The spin of five strongly repelling electrons on a seven-site cluster with 10 bonds

The seven sites have one orbital each, and the 10 bonds are 1–2–3–4–5–6, 1–6, 2–6, 3–5, 4–7 and 5–7. The Hamiltonian is H = −t Σ hᵢⱼ + U Σ nᵢ↑nᵢ↓, where hᵢⱼ = Σσ (c†ᵢσ cⱼσ + h.c.) hops along a bond. Here t = −1, so energies are in units of |t|.

This finite Hubbard model holds five electrons, and E(S) is its lowest energy with total spin S. Which spin does the ground state have at large U, and from which U on can that be proved?

Each U that suffices for the proof is rounded up, as are bounds marked ≤. Ratios come from the printed numbers.

The one-electron levels are −2.15845, −1.43411, −1, −0.43616, 0.28163, 1.76222 and 2.98487. The fully polarized state fills the lowest five, for an energy of −4.7471 at any U. Let T be the hopping, P project on states with no doubly occupied site, and Q = 1 − P. At U = ∞ only PTP is left.

S | multiplets in P | in Q | lowest of T | lowest of PTP
1/2 | 105 | 385 | −8.1851 | −4.8758
3/2 | 84 | 140 | −7.1872 | −4.8404
5/2 | 21 | 0 | −4.7471 | −4.7471

The doublet wins at U = ∞, and since that state feels no repulsion, its energy E* ≈ −4.8758 is an upper bound at every U. For another spin, let γ be the height of PTP above E*, and κ the depth of T below E*, so that Q(H − E*)Q ≥ U − κ. With B = QTP, the Schur complement shows that this spin lies above E* once U > κ + ‖B(PTP − E*)⁻¹B†‖, and more crudely once U > κ + ‖B‖²/γ. For S = 3/2 the crude value is about 2.3114 + 13.85/0.0354. Keeping all of QHQ gives the exact U at which the spin passes E*. Each value is rounded up and verified (0.04 s in all), and covers every larger U. S = 5/2 has no states in Q, and stays above E*.

S | κ | γ | ‖B‖² | U that suffices: crude | with the resolvent | with all of QHQ
3/2 | 2.3114 | 0.0354 | 13.85 | 394 | 116 | 112

So the ground state is a doublet for every U ≥ 112. The crude test asks for 3.5 times that, and the resolvent for 1.04 times. The doublet's own energy is lower at finite U, and an upper bound found at one U holds for all smaller U. Using it in place of E* extends the proof a step at a time.

from U | E(1/2) ≤ | first other spin to reach it | proved down to U
112 | −4.9197 | 3/2 | 51
51 | −4.9730 | 3/2 | 31.3
31.3 | −5.0355 | 3/2 | 21.9
21.9 | −5.1064 | 3/2 | 16.4
16.4 | −5.1873 | 3/2 | 12.8
12.8 | −5.2801 | 3/2 | 10.2
10.2 | −5.3897 | 3/2 | 8.14
8.14 | −5.5267 | 3/2 | 6.43

Together these prove S = 1/2 for all U ≥ 6.43, where we stop. Uncertified values of E(S) − E*, for the spins that depend on U, are:

U | S = 1/2 | S = 3/2
5 | −1.048 | −0.817
10 | −0.525 | −0.412
20 | −0.253 | −0.179
50 | −0.099 | −0.045
100 | −0.049 | −0.004
200 | −0.025 | 0.016
500 | −0.010 | 0.028

Other electron numbers N < 7 go the same way. Near ties at U = ∞ are left undecided.

N | E* | other S | κ | γ | ‖B‖² | U with the resolvent | with all of QHQ
2 | −3.5926 (S = 1) | 0 | 0.7243 | 0.0479 | 12.40 | 45.1 | 40.8
3 | −4.5926 (S = 3/2) | 1/2 | 1.1584 | 0.0246 | 13.42 | 87.6 | 83.4
4 | −5.089 (S = 0 or 1, within 0.01) | – | – | – | – | – | –
6 | −2.9849 (S = 3) | 0 | 6.2002 | 0.1349 | 22.72 | 61.6 | 54.7
6 | the same | 1 | 5.6364 | 0.0852 | 20.10 | 79 | 72.9
6 | the same | 2 | 3.9206 | 0.0393 | 13.11 | 66.9 | 62.5